A one-dimensional mixture of one Bose gas and three Fermi gases with contact repulsion

Spinless particles fill an infinite line, with ħ = 1, total density 1 and pair potentials λc δ(x − x′). We bound the ground-state energy per particle, E, at λ = 0.05, 0.1, 1 and 2.

Species | Density | Mass | c with A | c with B | c with C | c with D
A (boson) | 0.1 | 1 | 4 | 2 | 0 | 2
B (fermion) | 0.3 | 1 | 2 | – | 3 | 4
C (fermion) | 0.3 | 1 | 0 | 3 | – | 4
D (fermion) | 0.3 | 1 | 2 | 4 | 4 | –

Bounds on E and e(γ) are rounded outwards (lower ones down, upper ones up). Gaps come from the printed numbers.

A Lieb–Liniger gas of density n, inverse mass μ and coupling g has the energy density μn³e(γ)/2, with γ = g/(μn). Here e rises from γ at weak coupling to π²/3, and is enclosed from its integral equation, at the unrounded γ. The lowest state of any symmetry is bosonic, so this is a lower bound for any set of species that share μ and g. Split H into such pieces, where the μ's of those that hold a species add to at most its 1/mass, and the g's of those that hold a pair to at most its λc. The pieces' energies add to a lower bound. Like fermions never meet, so their coupling counts as ∞.

λ | Piece | n | μ | g | γ | e(γ) ≥ | Energy
0.05 | ABD | 0.7 | 0.025 | 0.05 | 2.86 | 1.3138 | 0.00563
0.05 | BCD | 0.9 | 0.082 | 0.15 | 2.03 | 1.0615 | 0.03173
0.05 | AB | 0.4 | 0.016 | 0.05 | 7.81 | 2.1281 | 0.00109
0.05 | AD | 0.4 | 0.016 | 0.05 | 7.81 | 2.1281 | 0.00109
0.05 | CD | 0.6 | 0.019 | 0.05 | 4.39 | 1.6604 | 0.00341
0.05 | A | 0.1 | 0.943 | 0.05 | 0.530 | 0.38437 | 0.00018
0.05 | B | 0.3 | 0.877 | ∞ | ∞ | 3.2898 | 0.03895
0.05 | C | 0.3 | 0.899 | ∞ | ∞ | 3.2898 | 0.03993
0.05 | D | 0.3 | 0.858 | ∞ | ∞ | 3.2898 | 0.03811
So E ≥ 0.1601.
0.1 | ABD | 0.7 | 0.05 | 0.1 | 2.86 | 1.313 | 0.0113
0.1 | BCD | 0.9 | 0.16 | 0.3 | 2.08 | 1.078 | 0.0629
0.1 | AB | 0.4 | 0.031 | 0.1 | 8.06 | 2.152 | 0.0021
0.1 | AD | 0.4 | 0.031 | 0.1 | 8.06 | 2.152 | 0.0021
0.1 | CD | 0.6 | 0.039 | 0.1 | 4.27 | 1.638 | 0.0069
0.1 | A | 0.1 | 0.888 | 0.1 | 1.13 | 0.6993 | 0.0003
0.1 | B | 0.3 | 0.759 | ∞ | ∞ | 3.289 | 0.0337
0.1 | C | 0.3 | 0.801 | ∞ | ∞ | 3.289 | 0.0356
0.1 | D | 0.3 | 0.72 | ∞ | ∞ | 3.289 | 0.0320
So E ≥ 0.186.
1 | ABD | 0.7 | 0.16 | 1 | 8.93 | 2.228 | 0.061
1 | BCD | 0.9 | 0.75 | 3 | 4.44 | 1.671 | 0.457
1 | AB | 0.4 | 0.09 | 1 | 27.8 | 2.865 | 0.008
1 | CD | 0.6 | 0.09 | 1 | 18.5 | 2.686 | 0.026
1 | A | 0.1 | 0.75 | 2 | 26.7 | 2.849 | 0.001
1 | C | 0.3 | 0.16 | ∞ | ∞ | 3.289 | 0.007
So E ≥ 0.56. Unused coupling: AD 1.
2 | ABD | 0.7 | 0.1 | 2 | 28.6 | 2.875 | 0.049
2 | BCD | 0.9 | 0.896 | 6 | 7.44 | 2.090 | 0.683
2 | A | 0.1 | 0.9 | 6 | 66.7 | 3.101 | 0.001
2 | B | 0.3 | 0.004 | ∞ | ∞ | 3.289 | 0.0002
2 | C | 0.3 | 0.104 | ∞ | ∞ | 3.289 | 0.005
2 | D | 0.3 | 0.004 | ∞ | ∞ | 3.289 | 0.0002
So E ≥ 0.73. Unused coupling: AB 2, AD 2, CD 2.

From above, a group of species shares one Lieb–Liniger wavefunction, with μ averaged over its particles and g over its pairs. Groups that overlap are independent, and add the mean field λc n n′ for each two of their species. Separate domains divide the line; n is then the density inside one, and its energy is weighted by its share.

λ | Group | Domain (share) | n | μ | g | γ | e(γ) ≤ | Energy
0.05 | A | 1 (1) | 0.1 | 1 | 0.2 | 2.00 | 1.051 | 0.00053
0.05 | B | 1 (1) | 0.3 | 1 | ∞ | ∞ | 3.290 | 0.04442
0.05 | C | 1 (1) | 0.3 | 1 | ∞ | ∞ | 3.290 | 0.04442
0.05 | D | 1 (1) | 0.3 | 1 | ∞ | ∞ | 3.290 | 0.04442
Mean field adds 0.05550, so E ≤ 0.1893.
0.1 | A | 1 (1) | 0.1 | 1 | 0.4 | 4.00 | 1.5845 | 0.00079
0.1 | B | 1 (1) | 0.3 | 1 | ∞ | ∞ | 3.2899 | 0.04441
0.1 | C | 1 (1) | 0.3 | 1 | ∞ | ∞ | 3.2899 | 0.04441
0.1 | D | 1 (1) | 0.3 | 1 | ∞ | ∞ | 3.2899 | 0.04441
Mean field adds 0.11100, so E ≤ 0.246.
1 | A | 1 (0.62) | 5/31 | 1 | 4 | 24.8 | 2.821 | 0.004
1 | B | 1 (0.62) | 15/31 | 1 | ∞ | ∞ | 3.290 | 0.116
1 | C | 1 (0.62) | 15/31 | 1 | ∞ | ∞ | 3.290 | 0.116
1 | D | 2 (0.38) | 15/19 | 1 | ∞ | ∞ | 3.290 | 0.308
Mean field adds 0.532, so E ≤ 1.08.
2 | A | 1 (0.34) | 5/17 | 1 | 8 | 27.2 | 2.858 | 0.012
2 | C | 1 (0.34) | 15/17 | 1 | ∞ | ∞ | 3.290 | 0.384
2 | B | 2 (0.33) | 10/11 | 1 | ∞ | ∞ | 3.290 | 0.408
2 | D | 3 (0.33) | 10/11 | 1 | ∞ | ∞ | 3.290 | 0.408
So E ≤ 1.22.

Method | λ = 0.05 | λ = 0.1 | λ = 1 | λ = 2
E ≥, pieces of one species (0.03 s per λ) | 0.1337 | 0.134 | 0.13 | 0.13
E ≥, pieces of up to two species (0.08 s) | 0.1536 | 0.174 | 0.39 | 0.45
E ≥, pieces of up to three species (0.09 s) | 0.1601 | 0.186 | 0.56 | 0.73
E ≥, pieces of up to four species (0.09 s) | 0.1601 | 0.186 | 0.56 | 0.73
E ≤, all independent | 0.1893 | 0.246 | 1.25 | 2.36
E ≤, one group | 1.6450 | 1.645 | 1.65 | 1.65
E ≤, all apart | 1.2953 | 1.333 | 1.52 | 1.58
E ≤, best grouping | 0.1893 | 0.246 | 1.08 | 1.22
best gap/upper bound | 15% | 24% | 48% | 40%